The transverse-field Ising model on a polyhedron of 10 triangles and 4 quadrilaterals, at Γ = 3

With Pauli matrices on 11 sites, H = C − Γ Σ Xᵢ and C = Σ J ZᵢZⱼ over 23 bonds:
J = 2 on 1–2, 1–4, 1–11, 4–10, 9–10, 10–11
J = 1 on 3–4, 4–5, 7–11, 8–11
J = −1 on 2–3, 2–6, 2–7, 3–5, 3–6, 4–11, 5–6, 5–9, 6–7, 6–8, 6–9, 7–8, 8–9
Bound the lowest energy E₀.

Bounds are rounded outwards (lower ones down, upper ones up), and the values g(b) are rounded down before they are summed. Errors come from the printed bounds.

C is least, −21, in 4 configurations, such as {1,2,3,5…10} down, which frustrates 1–2, 9–10. So −21 − 11×3 = −54 ≤ E₀ ≤ −33, the energy with every X = 1. Give each site half of its bonds' energy, of size at most ½Σ|J|. Xᵢ anticommutes with that, so E₀ ≥ −4×√(3² + 2²) − 2×√(3² + 2.5²) − 3×√(3² + 3²) − 2×√(3² + 3.5²) ≥ −44.180.

No off-diagonal element is positive, so E₀ ≥ min Hψ/ψ over configurations, for any ψ > 0 (Barta). Take ψ = r^(C/2) with r = 0.857. If flipping site i raises C by 2bᵢ, then Hψ/ψ = Σ g(bᵢ) with g(b) = −b/2 − 3×0.857ᵇ, which is at least −4.519 at b = 7, −4.189 at 6, −3.887 at 5, −3.619 at 4, −3.389 at 3, −3.204 at 2, −3.071 at 1, −3 at 0, −3.001 at −1, −3.085 at −2, −3.267 at −3, −3.562 at −4, −3.99 at −5, −4.573 at −6, −5.336 at −7. The worst configuration at 7 of the 19 values of C:
C | configurations | down spins of the worst | Hψ/ψ
−21 | 4 | {1,2,3,5…10} | 2g(7) + g(6) + 4g(4) + 2g(2) + 2g(1) ≥ −40.253
−19 | 4 | {1,2,3,5,6,7,8,10} | 2g(7) + g(6) + 3g(4) + 3g(2) + g(1) + g(−1) ≥ −39.768
−17 | 18 | {1,3,5,6,7,8,10} | 2g(7) + 2g(6) + 5g(2) + 2g(−1) ≥ −39.438
−9 | 68 | {1,2,3,5,7,8,9,10} | 2g(7) + 6g(2) + 2g(−1) + g(−6) ≥ −38.837
−3 | 160 | {2,3,5,6,7,8} | g(5) + 3g(4) + 2g(2) + 2g(−1) + g(−2) + g(−5) + g(−6) ≥ −38.802
3 | 272 | {} | g(6) + 4g(2) + 2g(1) + 2g(−5) + 2g(−6) ≥ −40.273
15 | 18 | {6} | 4g(0) + 2g(−1) + 2g(−5) + 3g(−6) ≥ −39.701
The other 12 values of C give at least −39.37, so Barta's bound is E₀ ≥ −40.273.

The eigenvector certifies −37.28087 ≤ E₀ ≤ −37.28086. It has mean X ≈ 0.85, and weight ≈ 0.060 on the 4 minima of C. Optimized Barta and Rayleigh bounds, with sizes counted after symmetry, and errors from that upper end relative to the 4.28086 that it gains below −33:
  log ψ ∝ C (1 parameter): −40.255 (69%) and −37.140 (3.3%)
  a weight per bond (8 parameters): −39.038 (41%) and −37.177 (2.4%)
  + ZᵢZⱼ at distance 2 (19 parameters, 0.1 s): −37.973 (16%) and −37.270 (0.25%)
  + all ZᵢZⱼ (20 parameters): −37.841 (13%) and −37.2730 (0.18%)
  + any function of each bᵢ (35 parameters, 0.2 s): −37.444 (3.8%) and −37.2797 (0.027%)
Minimizing ⟨H⟩ subject only to ⟨O†O⟩ ≥ 0 needs no enumeration. It gives −37.826 (13%; 65 moments) with O spanned by 1 and single Paulis, −37.826 (13%; 171 moments) with bond ZZ too and −37.306 (0.59%; 1274 moments, 3 s) with all bond strings.

The two simple lower bounds at other fields, each retuned, with wC shared out among the sites and the rest bounded by C's minimum:
Γ | w | anticommutation ≥ | r | Barta ≥ | E₀ ≤
0.25 | 0.1 | −22.92 | 0.572 | −21.58 | −21.13
1 | 0.4 | −28.68 | 0.723 | −24.94 | −23.06
10 | 1 | −113.92 | 0.9511 | −112.33 | −111.09